Relaxation rate of a kinetically constrained spin chain

In equilibrium the sites of an infinite chain independently hold 0 or 1, with probabilities 2/5 and 3/5. Site i is redrawn at rate 1 in the surroundings 0·00, 0·11, 1·00, 1·01, 1·10, 1·11 (the dot is site i), and is frozen otherwise. Bound the generator's gap Δ.

All bounds are rounded outwards (lower ones down, upper ones up). The percentage width comes from the printed bounds, as does the percentage after “at least”, which is rounded down.

Minus the generator is H = Σhᵢ, where hᵢ = g(1 − average over site i), and the rate g depends on the context, which is written with a dot for that site. A site with 11 on its right is always mobile, so that string can spread to free any site, and only constants are invariant.

On 2 free sites (in parentheses) between fixed ones, the nonzero blocks of H are
0(00,01,10,11)00: [[6,−3,−3,0], [−2,2,0,0], [−2,0,5,−3], [0,0,−2,2]]/5, characteristic polynomial x(x − 1)(5x² − 10x + 2), eigenvalues 0, (5 − √15)/5, 1, (5 + √15)/5
0(00,10,11)01: [[3,−3,0], [−2,5,−3], [0,−2,2]]/5, characteristic polynomial x(25x² − 50x + 19), eigenvalues 0, (5 − √6)/5, (5 + √6)/5
0(00,01,10,11)11 (and 2 more with this spectrum): [[3,−3,0,0], [−2,5,0,−3], [0,0,3,−3], [0,−2,−2,4]]/5, characteristic polynomial x(x − 1)(5x² − 10x + 3), eigenvalues 0, (5 − √10)/5, 1, (5 + √10)/5
0(01,10,11)10: [[3,0,−3], [0,3,−3], [−2,−2,4]]/5, eigenvalues 0, 3/5, 7/5
1(00,01,10,11)00 (and 1 more with this spectrum): [[6,−3,−3,0], [−2,5,0,−3], [−2,0,5,−3], [0,−2,−2,4]]/5, eigenvalues 0, 1 (×2), 2

On 3 free sites, the slowest blocks of H are
0(000,001,010,011,100,101,110,111)10: [[3,0,0,0,−3,0,0,0], [0,3,0,−3,0,0,0,0], [0,0,3,−3,0,0,0,0], [0,−2,−2,7,0,0,0,−3], [−2,0,0,0,5,0,−3,0], [0,0,0,0,0,3,0,−3], [0,0,0,0,−2,0,5,−3], [0,0,0,−2,0,−2,−2,6]]/5, characteristic polynomial x(5x − 3)(3125x⁶ − 20000x⁵ + 48625x⁴ − 56200x³ + 31575x² − 7896x + 675), eigenvalues 0, 0.176, 0.350, 3/5, 0.750, …
1(000,001,010,011,100,101,110,111)10: [[3,0,0,0,−3,0,0,0], [0,6,0,−3,0,−3,0,0], [0,0,6,−3,0,0,−3,0], [0,−2,−2,7,0,0,0,−3], [−2,0,0,0,5,0,−3,0], [0,−2,0,0,0,5,0,−3], [0,0,−2,0,−2,0,7,−3], [0,0,0,−2,0,−2,−2,6]]/5, characteristic polynomial x(x − 1)(625x⁶ − 5000x⁵ + 15650x⁴ − 24220x³ + 19125x² − 7020x + 864), eigenvalues 0, 0.235, 0.683, 1, 1.26, …

A short certificate, checked exactly, is M = 0.35{h₁,h₂} + 0.37{h₂,h₃} + 0.28{h₃,h₄} + 0.45{h₁,h₃} + 0.55{h₂,h₄} + {h₁,h₄} + ΣᵢΣ_P aᵢ(P) Pᵢ ≥ 0, where h = ΣP, with one projector P for each context:
context | a₁, a₂, a₃, a₄ | 1 − Σa
0·00 | 0.35, 0.28, 0.17, 0.03 | 0.17
0·11 | 0.4, 0.43, 0.1, −0.1 | 0.17
1·00 | 0.22, 0.2, 0.2, 0.21 | 0.17
1·01 | −0.1, 0.39, 0.35, 0.19 | 0.17
1·10 | 0.06, 0.07, 0.4, 0.3 | 0.17
1·11 | 0.08, 0.1, 0.3, 0.35 | 0.17
The anticommutators have total weight 1 at each distance up to 3, as in H², and farther terms commute and have products ≥ 0. So the translates of M add up to at most H² − 0.17H, and Δ ≥ 0.17.

Upper bounds. A test function Σₓe^(ikx)uₓ gives Δ ≤ f/S, its Dirichlet form over its variance, per site. Below, [w] is 1 where the string w occurs and 0 elsewhere. For u = [00] at k = 0, f sums probability × rate × |change|² over one direction of each move that contributes: 0(1→0)00 24/625 × 2/5 × 4; 0(1→0)11 54/625 × 2/5 × 1; 1(1→0)0 18/125 × 2/5 × 1. S is the Fourier sum of the covariances at all distances, and both come from unrounded values. The best few distinct bounds from each length of string, with k the best multiple of π/2 or π/3 for each u:
u | mean | covariance at distance 0, 1, … | k | S | f | Δ ≤
[0] | 2/5 | 6/25 | 0 | 6/25 | 606/3125 | 101/125
[00] | 4/25 | 84/625, 24/625 | 0 | 132/625 | 96/625 | 8/11
[01] | 6/25 | 114/625, −36/625 | π | 186/625 | 6/25 | 25/31
[001] | 12/125 | 0.0868, −144/15625, −144/15625 | π/2 | 1644/15625 | 1392/15625 | 116/137
[101] | 18/125 | 0.123, −324/15625, 216/15625 | π | 3006/15625 | 2358/15625 | 131/167
[0101] | 36/625 | 0.0543, −0.00332, 0.0105, −0.00332 | π | 34596/390625 | 6552/78125 | 910/961
[00101] | 72/3125 | 0.0225, −0.000531, −0.000531, −0.000531, … | π/3 | 0.0241 | 0.0269 | 1.12
[000101] | 144/15625 | 0.00913, −0.0000849, −0.0000849, −0.0000849, … | π/3 | 0.00930 | 0.0129 | 1.39
Optimizing u on 2, 3, 7, 9 sites (2, 4, 64, 256 parameters, 0.4 s) gives Δ ≤ 0.702, 0.636, 0.5061, 0.5057 at k = 0, 23π/48, π/2, π/2.

Lower bounds. Let εₘ be the least nonzero level of m consecutive terms with the worst fixed boundary. Terms more than 2 apart commute, so their products are ≥ 0, and ‖h‖ ≤ 1. Squaring the block and adding its translates, as Knabe did, then gives Δ ≥ (mεₘ − 2²)/(m − 2), which no length below makes positive. More flexibly, a semidefinite program makes Σᵢⱼhᵢhⱼ/(m − |i − j|) − γΣhᵢ/m + Y⊗1 − 1⊗Y ≥ 0 on the block, where Y acts on the excited states of m − 1 terms, within each class of strings that they connect. Over all translates Y cancels and only distant products are missing, so H² ≥ γH and Δ ≥ γ.
m | largest matrix | εₘ ≥ | that boundary | unknowns in Y | γ | seconds
3 | 8 | 0.1763 | 0…10 | 42 | 0.0377 | 0.04
4 | 16 | 0.1588 | 0…01 | 217 | 0.399 | 0.07
5 | 32 | 0.1775 | 0…01 | 960 | 0.495 | 0.4
6 | 64 | 0.1815 | 0…01 | 3968 | 0.5043 | 9.8
7 | 128 | 0.1817 | 0…01 | – | not run | 0.06
8 | 256 | 0.1817 | 0…01 | – | not run | 0.2

What mattered at m = 5. Each version of that inequality is limited by a worst block state (uncertified), whose products at distance 0, 1, … add up to about the best γ, in units of its energy. With Y = 0 it has 23, 24, 22, 29, 2% of its energy on successive terms, whereas Y forces equal shares.
version | % of its energy in the leading contexts | products by distance | γ
Y = 0 | 0·11: 36, 1·10: 28, 0·00: 16, 1·01: 14, the rest: 6 | 1.000, −0.459, −0.657, 0.033, 0.005 | none
no products beyond distance 2 | 0·11: 29, 1·11: 21, 1·10: 18, 1·01: 16, the rest: 16 | 1.000, −0.318, −0.417 | 0.264
full | 0·11: 33, 1·10: 18, 1·01: 17, 1·11: 16, the rest: 16 | 1.000, −0.293, −0.340, 0.099, 0.030 | 0.495

So 0.5043 ≤ Δ ≤ 0.5057, a width of 0.28% of the upper bound. The level ε₈ ≤ 0.1818, with ≈0, ≈0, <1, 1, 18, 39, 33, 9% of its energy on successive terms, lies at least 63% below Δ: the ends put it inside the bulk gap.